A Landau-level droplet of twelve bosons at L = 5 with Gaussian repulsion: bounds from pair numbers

Twelve bosons in the plane are restricted to one Landau level, with orbitals of angular momentum 0, 1, 2, … and total angular momentum L = 5, which leaves 7 states. A pair of relative angular momentum m (even) has the energy V_m = (9/10)^m, as for a Gaussian potential in the lowest level. Bound the least interaction energy E.

After allowing for any numerical error, bounds are rounded outwards (lower ones down, upper ones up).

The energy is Σ V_m n_m, where n_m ≥ 0 is the mean number of pairs with that m, so conditions on the n_m bound it from below. The m of the 66 pairs sum to 12/2 times the part of L that isn't in the centre of mass, so Σ m n_m ≤ 12·5/2 = 30, a mean m ≤ 5/11. The optimum, on the convex hull of V_m, is n₀ = 51 and n₂ = 15, with V₀ = 1 and V₂ = 0.81, so E ≥ 51·1 + 15·0.81 → 63.15.

The guiding-centre structure factor at wave number √x is a mean square. Averaged over directions, that says S(x) = 6 exp(x/2) + Σ n_m L_m(x) ≥ 0, with Laguerre's L_m. That optimum satisfies this at all 19 points tried, so nothing is gained.

From above, the best single configuration, in the orbitals 0¹¹ 5¹ (exponents are occupations), has n₀, n₂, n₄ ≈ 55.69, 6.88, 3.44 and, from all its unrounded n_m, E ≤ 63.52. Diagonalization gives 51.00, 15.00, 0 and E ≤ 63.16. So the pair bound is already sharp, to within 10⁻⁶ before rounding.

For L = 2 to 7, the best of these methods, rerun at each L, put E in [64.86, 64.87], [64.29, 64.30], [63.72, 63.73], [63.15, 63.16], [62.58, 62.59], [62.01, 62.02]. So it falls strictly on reaching L = 3, 4, 5, 6 and 7, where the lowest state can't be a centre-of-mass excitation.